Ground-state bootstrap of a triangle of double wells with a tail

On the whole of ℝ⁴, with ħ = 1, H = ½(p_x² + p_y² + p_z² + p_w²) + V and
  V = −0.5(x² + y² + z² + w²) + (x⁴ + y⁴ + z⁴ + w⁴) + [(x − y)² + (y − z)²] + 0.5[(x − z)⁴ + (z − w)⁴].
Bound the ground energy E₀ on both sides.

Bounds, including derived ones, are rounded outwards (lower ones down, upper ones up). Widths, growth factors and percentages come from the printed numbers, and keep two significant digits.

Expanded, V = 1.5x⁴ − 2x³z + 3x²z² − 2xz³ + y⁴ + 2z⁴ − 2z³w + 3z²w² − 2zw³ + 1.5w⁴ + 0.5x² − 2xy + 1.5y² − 2yz + 0.5z² − 0.5w². The ground state is invariant under (x, y, z, w) → (−x, −y, −z, −w). The partial derivatives of V are
  V_x = 6x³ − 6x²z + 6xz² − 2z³ + x − 2y
  V_y = 4y³ − 2x + 3y − 2z
  V_z = −2x³ + 6x²z − 6xz² + 8z³ − 6z²w + 6zw² − 2w³ − 2y + z
  V_w = −2z³ + 6z²w − 6zw² + 6w³ − w
Stationarity, ⟨[H, O]⟩ = 0, gives
  O = xp_x: ⟨p_x²⟩ = 6⟨x⁴⟩ − 6⟨x³z⟩ + 6⟨x²z²⟩ − 2⟨xz³⟩ + ⟨x²⟩ − 2⟨xy⟩
  O = yp_y: ⟨p_y²⟩ = 4⟨y⁴⟩ − 2⟨xy⟩ + 3⟨y²⟩ − 2⟨yz⟩
  O = zp_z: ⟨p_z²⟩ = −2⟨x³z⟩ + 6⟨x²z²⟩ − 6⟨xz³⟩ + 8⟨z⁴⟩ − 6⟨z³w⟩ + 6⟨z²w²⟩ − 2⟨zw³⟩ − 2⟨yz⟩ + ⟨z²⟩
  O = wp_w: ⟨p_w²⟩ = −2⟨z³w⟩ + 6⟨z²w²⟩ − 6⟨zw³⟩ + 6⟨w⁴⟩ − ⟨w²⟩
  O = xp_y − yp_x: −6⟨x³y⟩ + 6⟨x²yz⟩ + 4⟨xy³⟩ − 6⟨xyz²⟩ + 2⟨yz³⟩ − 2⟨x²⟩ + 2⟨xy⟩ − 2⟨xz⟩ + 2⟨y²⟩ = 0
  O = xp_z − zp_x: −2⟨x⁴⟩ + 2⟨xz³⟩ − 6⟨xz²w⟩ + 6⟨xzw²⟩ − 2⟨xw³⟩ + 2⟨z⁴⟩ − 2⟨xy⟩ + 2⟨yz⟩ = 0
So E₀ = ⟨ε⟩, with ε = 4.5x⁴ − 6x³z + 9x²z² − 6xz³ + 3y⁴ + 6z⁴ − 6z³w + 9z²w² − 6zw³ + 4.5w⁴ + x² − 4xy + 3y² − 4yz + z² − w².

Every state has ⟨O†O⟩ ≥ 0, and the ground state also has ⟨O†[H, O]⟩ ≥ 0, as O cannot lower its energy. For O = ∂_x + W, with a polynomial W, these are ⟨P⟩ ≥ 0 and ⟨N⟩ ≥ 0, where
  P = xV_x + W² − W_x, N = ½V_xx − 2WV_x + 0.5|∇W|², and likewise in the other variables.

From below:
  O = ∂_x + 1.8x − 0.6y − 0.3z − 0.1w: P₁ = 6x⁴ − 6x³z + 6x²z² − 2xz³ + 4.24x² − 4.16xy − 1.08xz − 0.36xw + 0.36y² + 0.36yz + 0.12yw + 0.09z² + 0.06zw + 0.01w² − 1.8
  O = ∂_y − 0.6x + 1.9y − 0.5z − 0.1w: P₂ = 4y⁴ + 0.36x² − 4.28xy + 0.6xz + 0.12xw + 6.61y² − 3.9yz − 0.38yw + 0.25z² + 0.1zw + 0.01w² − 1.9
  O = ∂_z − 0.3x − 0.5y + 2.2z − 0.3w: P₃ = −2x³z + 6x²z² − 6xz³ + 8z⁴ − 6z³w + 6z²w² − 2zw³ + 0.09x² + 0.3xy − 1.32xz + 0.18xw + 0.25y² − 4.2yz + 0.3yw + 5.84z² − 1.32zw + 0.09w² − 2.2
  O = ∂_w − 0.1x − 0.1y − 0.3z + 1.4w: P₄ = −2z³w + 6z²w² − 6zw³ + 6w⁴ + 0.01x² + 0.02xy + 0.06xz − 0.28xw + 0.01y² + 0.06yz − 0.28yw + 0.09z² − 0.84zw + 0.96w² − 1.4
  ε − 0.5P₁ − 0.5P₂ − 0.5P₃ − 0.5P₄ = 1.5x⁴ − 2x³z + 3x²z² − 2xz³ + y⁴ + 2z⁴ − 2z³w + 3z²w² − 2zw³ + 1.5w⁴ − 1.35x² + 0.06xy + 0.87xz + 0.17xw − 0.615y² − 0.16yz + 0.12yw − 2.135z² + zw − 1.535w² + 3.65
This is 2.72 plus a sum of squares, whose exact Gram matrix has size 11.
Hence E₀ ≥ 2.72.

From above:
  O = ∂_x + 3.2x − 0.06y − 0.17z − 0.09w: N₅ = −38.4x⁴ + 0.72x³y + 40.44x³z + 1.08x³w − 0.72x²yz − 40.44x²z² − 1.08x²zw + 0.72xyz² + 14.84xz³ + 1.08xz²w − 0.24yz³ − 0.68z⁴ − 0.36z³w + 2.6x² + 12.92xy − 5.66xz + 0.18xw − 0.24y² − 0.68yz − 0.36yw + 3z² + 5.6403
  O = ∂_y − 0.06x + 2.9y − 0.03z − 0.06w: N₆ = 0.48xy³ − 23.2y⁴ + 0.24y³z + 0.48y³w − 0.24x² + 11.96xy − 0.36xz − 0.24xw − 11.4y² + 11.78yz + 0.36yw − 0.12z² − 0.24zw + 5.70905
  O = ∂_z − 0.17x − 0.03y + 3.4z − 0.14w: N₇ = −0.68x⁴ − 0.12x³y + 15.64x³z − 0.56x³w + 0.36x²yz − 42.84x²z² + 1.68x²zw − 0.36xyz² + 43.52xz³ − 3.72xz²w + 2.04xzw² − 0.68xw³ + 0.48yz³ − 0.36yz²w + 0.36yzw² − 0.12yw³ − 54.4z⁴ + 43.04z³w − 42.48z²w² + 15.28zw³ − 0.56w⁴ + 3x² − 0.68xy − 5.66xz − 0.12y² + 13.66yz − 0.56yw + 5.2z² − 5.72zw + 3w² + 6.3047
  O = ∂_w − 0.09x − 0.06y − 0.14z + 3.1w: N₈ = −0.36xz³ + 1.08xz²w − 1.08xzw² + 1.08xw³ − 0.24yz³ + 0.72yz²w − 0.72yzw² + 0.72yw³ − 0.56z⁴ + 14.08z³w − 38.88z²w² + 38.88zw³ − 37.2w⁴ − 0.18xw − 0.12yw + 3z² − 6.28zw + 15.2w² + 4.32065
  −ε − 0.15N₅ − 0.18N₆ − 0.14N₇ − 0.16N₈ = 1.3552x⁴ − 0.0912x³y − 2.2556x³z − 0.0836x³w + 0.0576x²yz + 3.0636x²z² − 0.0732x²zw − 0.0864xy³ − 0.0576xyz² − 2.2612xz³ + 0.186xz²w − 0.1128xzw² − 0.0776xw³ + 1.176y⁴ − 0.0432y³z − 0.0864y³w + 0.0072yz³ − 0.0648yz²w + 0.0648yzw² − 0.0984yw³ + 1.8076z⁴ − 2.2244z³w + 3.168z²w² − 2.36zw³ + 1.5304w⁴ − 1.7668x² + 0.0044xy + 1.7062xz + 0.045xw − 0.8952y² + 0.0692yz + 0.0868yw − 2.6364z² + 1.8488zw − 1.852w² − 3.447636
This is −4.93 plus a sum of squares, whose exact Gram matrix has size 11.
Hence E₀ ≤ 4.93.

Give weight 1 to x, y, z and w and weight 2 to each momentum. Both conditions, for all O up to a total weight, and stationarity, for products of two such O, form a semidefinite program in the moments. Its least and greatest ⟨H⟩ bound E₀, and its duals are checked exactly. The width between the bounds is relative to the zero-point energy, E₀ − min V ≈ 3.83.

constraints | free moments | lower | upper | width | seconds
⟨V⟩ with position moments only | 45 | −0.2501 | none | — | 0.02
weight 2, without ⟨O†[H, O]⟩ ≥ 0 | 39 | 2.83 | none | — | 0.03
weight 2 (19 operators) | 39 | 2.83 | 4.64 | 0.47 | 0.06
weight 3 (55 operators) | 143 | 3.5730 | 3.663 | 0.023 | 2

Trial states give E₀ ≤ 3.79 (Hartree product) and E₀ ≤ 3.5794 (15 oscillator states a variable). The bootstrap's upper bound passes the first at weight 3.

With constraints left out at weight 3, each bound's distance from the opposite end of the best interval, [3.5730, 3.5794], grows by the factor in brackets:

restriction | lower | upper
no O above weight 2 mixes variables | 3.489 (×14) | 3.80 (×2.5)
⟨O†[H, O]⟩ ≥ 0 only to weight 2, stationarity kept | 2.83 (×120) | 4.64 (×12)
no O of weight 3 acts on y | 3.43 (×23) | 3.86 (×3.2)

The same constraints bound other means. The further columns are uncertified.

mean of | certified at weight 3 | a loose optimum at weight 2, without ⟨O†[H, O]⟩ ≥ 0 | Hartree product state
x² | [0.236, 0.251] | 0.3367 | 0.21
y² | [0.237, 0.250] | 0.33 | 0.22
z² | [0.212, 0.227] | 0.27 | 0.18
w² | [0.259, 0.282] | 0.38 | 0.25
xy | [0.057, 0.071] | 0.13 | 0 within 10⁻⁴
zw | [0.047, 0.065] | 0.077 | 0 within 10⁻⁴
yw | [0.014, 0.032] | 0.048 | 0 within 10⁻⁴
x⁴ | [0.162, 0.175] | 0.1243 | 0.13
p_x² | [1.148, 1.183] | 0.91 | 1.19

The loose optimum has ⟨x⁴⟩/⟨x²⟩² = 1.10, while the true ratio is in [2.57, 3.15]. O = x + 0.93y + 0.91z + 0.83w − 0.09x³ has zero mean, ⟨O[H, O]⟩ ≤ 1.6333 and ⟨O²⟩ ≥ 1.1899, so E₁ − E₀ ≤ 1.373 (diagonalization gives 1.284). A Gaussian with variances 0.21, 0.21, 0.18 and 0.24 gives E₀ ≤ 3.824, above the best upper bound by 6.4% of the zero-point energy.